Confining the equilibrium size of ¹Σ⁺ in two electrons on charges 3/2, 1 and 3/4 (line)

Two electrons move in the continuum around fixed point charges: X(1), X(2) and X(3) lie on a line in that order, with spacing R. In atomic units Ĥ = h₁ + h₂ + 1/r₁₂ + C/R, with h = −∇²/2 − (3/2)/r_X(1) − 1/r_X(2) − (3/4)/r_X(3). Here C/R is the centres' exact repulsion, so C is (3/4)/1 + (3/2)/1 + (9/8)/2 = 2.8125. The point group is C∞v, of whose rotations about the z axis only multiples of 45° are used to sort the states. E(R) is the lowest level in ¹Σ⁺ (totally symmetric). Where is its minimum, with the shape held fixed?

Bounds are rounded outwards (lower ones down, upper ones up), and each chord's constant term comes from its rounded slope. Gaps and percentages come from the printed numbers, and the gaps are rounded up.

At each size, h is replaced by certified lower bounds on its levels, and 1/r₁₂ by the smaller (Q r₁₂ Q)⁻¹ on a set Q of orbital pairs. That is Bazley's lower bound on E, and it also gives a ρ below the next level. A normalized ψ of K correlated Gaussians gives the upper bound λ, with residual r = (Ĥ − λ)ψ. For a shift c that makes Ĥ + c positive, (Ĥ − E)(Ĥ − ρ)/(Ĥ + c) ≥ 0. This weighted form of Temple's inequality puts E within the gap μ(ρ + c)/(ρ − λ) of λ, for a certified μ ≥ ⟨r|(Ĥ + c)⁻¹|r⟩, rounded up far enough to cover the rounding of λ. An uncertified scan with a small basis locates the well and guides the choice of sizes. At R = 1.66, where ρ = −1.198 and c = 5.906:

K | λ | weighted gap
8 | −1.653 | 0.0412·4.708/0.455 ≤ 0.427
16 | −1.672 | 0.0117·4.708/0.474 ≤ 0.117
32 | −1.6769 | 0.00219·4.708/0.4789 ≤ 0.0216
64 | −1.67775 | 0.000253·4.708/0.47975 ≤ 0.00249
128 | −1.677845 | 2.25×10⁻⁵·4.708/0.479845 ≤ 0.000221
256 | −1.6778530 | 1.98×10⁻⁶·4.708/0.4798530 ≤ 0.0000195

The well's lowest upper bound is U = −1.6778530, at R = 1.66. Other sizes, each with its own c, can do with fewer Gaussians where they lie well above that:

R | Bazley | ρ | K | λ | weighted gap | best lower bound L | seconds
0.65 | −0.9869 | 0.376 | 8 | −0.920 | 0.0428·6.45/1.296 ≤ 0.214 | −0.9869 | 3.8
1.2 | −1.6635 | −0.908 | 64 | −1.62471 | 0.000227·4.949/0.71671 ≤ 0.00157 | −1.62628 | 5.6
1.46 | −1.7059 | −1.106 | 128 | −1.670924 | 2.08×10⁻⁵·4.768/0.564924 ≤ 0.000176 | −1.671100 | 9.6
1.58 | −1.7083 | −1.165 | 256 | −1.6768817 | 2.05×10⁻⁶·4.855/0.5118817 ≤ 0.0000195 | −1.6769012 | 26
1.627 | −1.7077 | −1.185 | 256 | −1.6776865 | 2.28×10⁻⁶·4.887/0.4926865 ≤ 0.0000227 | −1.6777092 | 27
1.645 | −1.7083 | −1.193 | 256 | −1.6778149 | 2.03×10⁻⁶·4.698/0.4848149 ≤ 0.0000197 | −1.6778346 | 28
1.66 | −1.7077 | −1.198 | 256 | −1.6778530 | 1.98×10⁻⁶·4.708/0.4798530 ≤ 0.0000195 | −1.6778725 | 29
1.68 | −1.7075 | −1.205 | 256 | −1.6778125 | 2.22×10⁻⁶·4.721/0.4728125 ≤ 0.0000222 | −1.6778347 | 27
1.7 | −1.7069 | −1.213 | 256 | −1.6776751 | 1.99×10⁻⁶·4.733/0.4646751 ≤ 0.0000203 | −1.6776954 | 26
1.75 | −1.7049 | −1.229 | 256 | −1.6769525 | 2.04×10⁻⁶·4.764/0.4479525 ≤ 0.0000217 | −1.6769742 | 34
1.87 | −1.7005 | −1.265 | 128 | −1.673481 | 2.30×10⁻⁵·4.831/0.408481 ≤ 0.000273 | −1.673754 | 13
2.15 | −1.6816 | −1.321 | 128 | −1.660262 | 2.23×10⁻⁵·4.771/0.339262 ≤ 0.000314 | −1.660576 | 13
2.8 | −1.6427 | −1.407 | 64 | −1.62691 | 0.000227·4.989/0.21991 ≤ 0.00515 | −1.63206 | 7.7
4 | −1.6074 | −1.481 | 64 | −1.59529 | 0.000144·5.016/0.11429 ≤ 0.00632 | −1.60161 | 7.1
4.4 | −1.5970 | −1.487 | 16 | −1.5893 | 0.00563·5.074/0.1023 ≤ 0.2793 | −1.5970 | 5.6
4.8 | −1.5946 | −1.496 | 128 | −1.591602 | 6.71×10⁻⁶·5.119/0.095602 ≤ 0.000360 | −1.591962 | 11
5.1 | −1.5941 | −1.499 | 8 | −1.583 | 0.0107·5.15/0.084 ≤ 0.657 | −1.5941 | 5.1
6 | −1.5963 | −1.505 | 8 | −1.5887 | 0.0101·5.227/0.0837 ≤ 0.6308 | −1.5963 | 4.6
7.1 | −1.6036 | −1.508 | 8 | −1.593 | 0.00988·5.296/0.085 ≤ 0.616 | −1.6036 | 5.2

Scaling lengths by R turns R²Ĥ into a kinetic energy plus R times a fixed potential, so R²E is concave and lies above its chords. Between sizes a and b, R²(E − U) is therefore at least its own chord less |U|(R − a)(b − R). Give each size with L > U the reach w = R√((L − U)/|U|), rounded down. By Cauchy–Schwarz, E stays above U between two sizes whose reaches add up to more than the step between them:

R | L − U | w | w + next w, against the step
0.65 | 0.6909530 | 0.417 | 0.627 > 0.55
1.2 | 0.0515730 | 0.21 | 0.3026 > 0.26
1.46 | 0.0067530 | 0.0926 | 0.1302 > 0.12
1.58 | 0.0009518 | 0.0376 | 0.0526 > 0.047
1.627 | 0.0001438 | 0.015 | 0.02044 > 0.018
1.645 | 0.0000184 | 0.00544 | —
1.66 | −0.0000195 | no reach | —
1.68 | 0.0000183 | 0.00554 | 0.02194 > 0.02
1.7 | 0.0001576 | 0.0164 | 0.0564 > 0.05
1.75 | 0.0008788 | 0.04 | 0.1324 > 0.12
1.87 | 0.0040990 | 0.0924 | 0.3104 > 0.28
2.15 | 0.0172770 | 0.218 | 0.68 > 0.65
2.8 | 0.0457930 | 0.462 | 1.314 > 1.2
4 | 0.0762430 | 0.852 | 1.817 > 0.4
4.4 | 0.0808530 | 0.965 | 2.045 > 0.4
4.8 | 0.0858910 | 1.08 | 2.21 > 0.3
5.1 | 0.0837530 | 1.13 | 2.45 > 0.9
6 | 0.0815530 | 1.32 | 2.81 > 1.1
7.1 | 0.0742530 | 1.49 | —

For small R, uniting the centres and dropping the electrons' repulsion (1s², charge 13/4) gives E ≥ −10.5625 + 2.8125/R, which is at least −1.19 up to R = 0.3. Its reach there is 0.161, and 0.578 > 0.35 joins it to R = 0.65. Over R ≤ 7.1, then, E is lowest between R = 1.645 and 1.68 (±1.1%), which proves a local minimum. The chords there, rounded down to R²E ≥ 4.5931163 − 5.5522059R and 4.6703959 − 5.5987599R, keep E above −1.677891 and −1.677916, so that minimum is in [−1.677916, −1.6778530]. E is at least −1.591962 at R = 4.8 and down to −1.593 or less at 7.1, so a barrier separates the well from the latter size. Scaling a trial function of kinetic energy T from its own size a gives E(R) ≤ T(a/R)² + (λ − T)(a/R). That is weakest between R = 2.8 and 4, where T = 1.5038 and 1.5515, and keeps E below −1.556 all the way. So the barrier is between 0.0858910 and 0.121916 high. The minimum is between 0.0528530 and 0.052916 below separated centres with one 1s electron on a charge 3/2 and one 1s electron on a charge 1 (−9/8 − 1/2 = −1.625), a depth known to ±0.060%. Other ways of breaking up, or of changing shape, may lie lower. Bazley's bounds alone first exceed U at R = 1.2 and 2.8, going outwards.